The Hartree–Fock weight in HNSi, from energy moments

HNSi is linear, in the order H–N–Si along z. It has N–H = 1.01 Å and N–Si = 1.56 Å. Ĥ is the Coulomb Hamiltonian of 10 electrons (12 more are frozen) in 9 orbitals: 5σ² 6σ² 7σ² 2π⁴ of Hartree–Fock (RHF) in cc-pVDZ, and the 4 virtual combinations closest to the STO-3G space. Its rounded integrals define a finite-basis problem, not the continuum one. Energies are in mEh, with totals counted from E(RHF) = −343.935 Eh. The Fock levels are 5σ −1073 (68% on N), 6σ −697 (54% on N), 7σ −416 (88% on Si), 2π −394 (77% on N), 3π 215 (77% on Si), 8σ 472 (41% on Si) and 9σ 761 (38% on N). Percentages are uncertified weights of orbitals on atoms and, below, of vectors in excitations i → a of the RHF determinant (only the largest are listed).

ψ is the lowest of 1436 ¹A₁ states (in C₂v), with energy E₀. Bound w = |⟨Φ|ψ⟩|², for the RHF determinant Φ, from its Lanczos coefficients a_k (diagonal) and b_k, which encode its energy moments, and a sharp floor under the second level. Bounds are rounded outwards. Widths are taken from the printed bounds; other table entries, intermediate steps and diagnostics use unrounded values.

As exceptions, (V/D)², the share of the variance and the share of the slack come from the printed numbers.

The second ¹A₁ level (90% 2π → 3π), rounded down, is β = 174. A verified Cholesky factorization of Ĥ − β plus a rank-one term proves that only ψ lies below it (this step needs the whole matrix, and is not timed below). So w is Φ's whole weight below 174. These are the heaviest excitations in ψ, each with the norm V and mean energy D of its part of ĤΦ, and the first-order weight (V/D)² (all uncertified):
excitation | coupling V | energy D | (V/D)² | weight in ψ
2π² → 3π² | 196 | 1066 | 0.034 | 0.034
7σ² → 3π² | 80 | 746 | 0.012 | 0.0079
5σ 2π → 3π 8σ | 143 | 1822 | 0.0062 | 0.0052
2π → 3π | 0 | – | 0 | 0.0050
6σ 2π → 3π 9σ | 151 | 1685 | 0.0080 | 0.0047

Their V² make up 54% of the variance, b₁² = 404.54². With a₁ = 0, Cantelli's inequality gives w ≥ 174²/(174² + 404.54²) ≈ 0.156. Next, a₂ = 1893.44, so the Ritz values are 946.72 ∓ √(946.72² + 404.54²) = −82.81 and 1976.25. As E₀ is below the first, averaging (Ĥ − 1976.25)² in Φ gives w ≤ (404.54² + 1976.25²)/2059.06² ≈ 0.960 (Gauss). For the other side, the pivots of the Lanczos matrix minus β start from d₁ = −174, with d₂ = 1893.44 − 174 + 404.54²/174 = 2660.0. Closing the chain with a* = β + b₂²/d₂ = 174 + 961.24²/2660.0 = 521.4 makes β an eigenvalue, with the levels −200.8, 174 and 2441.6 (Gauss–Radau) and the lowest eigenvector (1, −0.4964, 0.6608). No spectrum with these moments has less weight below β (Chebyshev–Markov–Stieltjes), so w ≥ 1/(1 + 0.4964² + 0.6608²) ≈ 0.594.

Repeating this for 10 steps (12 ms to find a_k and b_k), the lowest levels also enclose E₀ (Lehmann, Ritz). The last column uses the uncertified w = 0.91878:
k | a_k | b_k | d_k | a* | E₀ ≥ | E₀ ≤ | w ≥ | w ≤ | width/(1 − w)
1 | 0 | 405 | −174 | −767 | −940.6 | 0 | 0.156 | 1 | 10
2 | 1893 | 961 | 2660 | 521 | −200.9 | −82.8 | 0.594 | 0.960 | 4.5
3 | 3148 | 1775 | 2627 | 1374 | −131.4 | −96.0 | 0.786 | 0.943 | 1.9
4 | 4095 | 2125 | 2721 | 1834 | −114.6 | −100.7 | 0.858 | 0.933 | 0.92
5 | 4900 | 2261 | 3067 | 1841 | −108.2 | −102.7 | 0.891 | 0.927 | 0.44
6 | 4911 | 2352 | 3070 | 1975 | −105.8 | −103.4 | 0.907 | 0.924 | 0.21
7 | 4396 | 2013 | 2420 | 1848 | −104.87 | −103.89 | 0.9133 | 0.9213 | 0.098
8 | 4157 | 1863 | 2309 | 1677 | −104.50 | −104.09 | 0.9163 | 0.9201 | 0.047
9 | 3453 | 1618 | 1776 | 1648 | −104.37 | −104.19 | 0.9175 | 0.9194 | 0.023
10 | 3538 | 1688 | 1890 | 1683 | −104.310 | −104.235 | 0.91813 | 0.91901 | 0.011

At k = 3, 85% of the slack is in the lower bound, whose spectrum puts 0.18 at 174. The true second level has no weight, and the heaviest excited levels have 0.012 at 327 (72% 2π → 3π), 0.0099 at 702 (44% 2π² → 3π²) and 0.0059 at 747 (44% 6σ → 8σ), uncertified. Lowering β to 35 or −49 would leave w ≥ 0.529 or 0.118. Knowing E₀ = −104.26 would give Eckart's w ≥ 174/278.26 ≈ 0.625, and Gordon's w ≤ 1/(1 + (104.26/404.54)²) ≈ 0.938, and then [0.867, 0.927] at k = 2, [0.901, 0.923] at k = 3 and [0.9117, 0.9204] at k = 4.

Varying N–Si, with new orbitals each time:
N–Si | b₁ | a₂ | b₂ | β | w ≥ (Cantelli) | w at k = 2 | w later | heaviest excitation
1.40 Å | 399 | 1988 | 953 | 246 | 0.275 | [0.715, 0.965] | [0.9311, 0.9351] at k = 7 | 2.6% 2π² → 3π²
1.56 Å | 405 | 1893 | 961 | 174 | 0.156 | [0.594, 0.960] | [0.9163, 0.9201] at k = 8 | 3.4% 2π² → 3π²
1.80 Å | 412 | 1739 | 984 | 79 | 0.035 | [0.345, 0.952] | [0.8857, 0.8890] at k = 10 | 4.9% 2π² → 3π²
2.10 Å | 424 | 1582 | 1032 | −13 | none | [0.086, 0.941] | [0.8379, 0.8414] at k = 12 | 8.0% 2π² → 3π²
2.50 Å | 442 | 1418 | 1049 | −90 | none | [0.003, 0.925] | [0.7747, 0.7778] at k = 15 | 14% 2π² → 3π²

So w falls at each step from 1.40 Å to 2.50 Å.